Randomly cut springs in a harmonic honeycomb lattice with second neighbours: the zero-point energy

Atoms of mass 1 on the infinite honeycomb lattice with second neighbours (short bonds to first and long bonds to second neighbours) have one displacement x each. A site has 3 short bonds and 6 long bonds. A bond costs ½K(x_i − x_j)², with K = 4 (short) and 1 (long), and each site has a tether 2x². Independently, with probability 1/4, each long bond is removed.
Bound the quantum ground-state energy per atom, e, with ħ = 1.

Bounds and ranges, including those in percent, are rounded outwards (lower ends down, upper ends up). Gaps and other percentages come from the printed bounds.

Let ξ = 1 or 0 be the factor on a long bond's stiffness, so that ξ_k = ⟨ξᵏ⟩ = 3/4 for every k ≥ 1. With D the force-constant matrix in mass-weighted coordinates, e = ½ tr √D per atom. This is 2.303294 to 2.303295 if every ξ = 1, and 1.947229 to 1.947230 if every ξ = 0. It is jointly concave in the ξ's and, as a trace norm, jointly convex in their square roots. By Jensen's inequality, the uniform crystal with ξ = 3/4 gives e ≤ 2.2207, and that with ξ = 9/16 = ⟨√ξ⟩² gives e ≥ 2.1562. Raising one ξ lowers D^(−1/2), and with it the slope of e in any other, so e is also concave in the probability. Two pure domains thus give e ≥ 3/4 × 2.303294 + 1/4 × 1.947229 ≥ 2.2142.

At most μ₀ = 1 mode per atom can have ω > 0. The moments μ_k = tr Dᵏ per atom are sums over closed walks on the springs. Staying on one has the weight K(1/m_i + 1/m_j), and stepping to another at the same atom ±K/m (a tether is a spring with one end fixed). Using one long bond j times brings a factor ξ_j:
μ₁ = 16 + 6ξ₁ = 41/2
μ₂ = 304 + 192ξ₁ + 12ξ₂ + 30ξ₁² = 3791/8
μ₃ = 6400 + 5184ξ₁ + 576ξ₂ + 1440ξ₁² + 24ξ₃ + 180ξ₁ξ₂ + 108ξ₁³ = 187117/16
μ₄ = 143104 + 135168ξ₁ + 19968ξ₂ + 50880ξ₁² + 1536ξ₃ + 11520ξ₁ξ₂ + 6912ξ₁³ + 48ξ₄ + 480ξ₁ξ₃ + 270ξ₂² + 1404ξ₁²ξ₂ + 192ξ₁⁴ = 4795759/16

Now 2e sums ω over the modes, and μ_k sums ω²ᵏ. By Hölder's inequality, e ≤ ½√(μ₀μ₁) ≤ 2.2639 and e ≥ ½√(μ₁³/μ₂) ≥ 2.1319. Polynomials that are nonnegative for ω ≥ 0 and have no odd power beyond ω, summed over the modes, do better:
(ω − 3)²(ω − 5)²(ω² + 16ω + 79) = ω⁶ − 83ω⁴ + 3811ω² − 15360ω + 17775 ≥ 0, so 30720e ≤ 17775μ₀ + 3811μ₁ − 83μ₂ + μ₃, or e ≤ 2.2222.
ω(ω − 4)²(ω − 5)²(101ω³ + 1818ω² + 11821ω + 29160) = 101ω⁸ − 8682ω⁶ + 291381ω⁴ − 5769200ω² + 11664000ω ≥ 0, so 23328000e ≥ 5769200μ₁ − 291381μ₂ + 8682μ₃ − 101μ₄, or e ≥ 2.2055.

Such polynomials with n double roots need the moments up to μ_2n, and the best roots are Gauss nodes. The moments are exact, from an expansion in the fluctuations of ξ with the listed number of terms.
n | μ_2n/μ_(2n−1) | terms | e ≥ | e ≤ | gap/upper bound | seconds from n − 1 to n
2 | 25.6 | 268 | 2.2082 | 2.2216 | 0.60% | 0.005
3 | 26.6 | 3309 | 2.21710 | 2.21921 | 0.095% | 0.02
4 | 27.1 | 38718 | 2.21859 | 2.21901 | 0.019% | 0.2
5 | 27.4 | 442857 | 2.218901 | 2.218971 | 0.0032% | 3
In all, 2.218901 ≤ e ≤ 2.218971.

The random mixture lies 0.208% to 0.212% above two pure domains. At other probabilities, with n = 4:
probability | μ₁ | μ₂ | e ≥ | e ≤ | excess over domains
0.1 | 21.4 | 511.9 | 2.26956 | 2.26994 | 0.08% to 0.10%
0.5 | 19 | 413.5 | 2.13130 | 2.13172 | 0.28% to 0.31%
0.75 | 17.5 | 356.875 | 2.04079 | 2.04124 | 0.22% to 0.25%
0.9 | 16.6 | 324.7 | 1.98483 | 1.98529 | 0.10% to 0.13%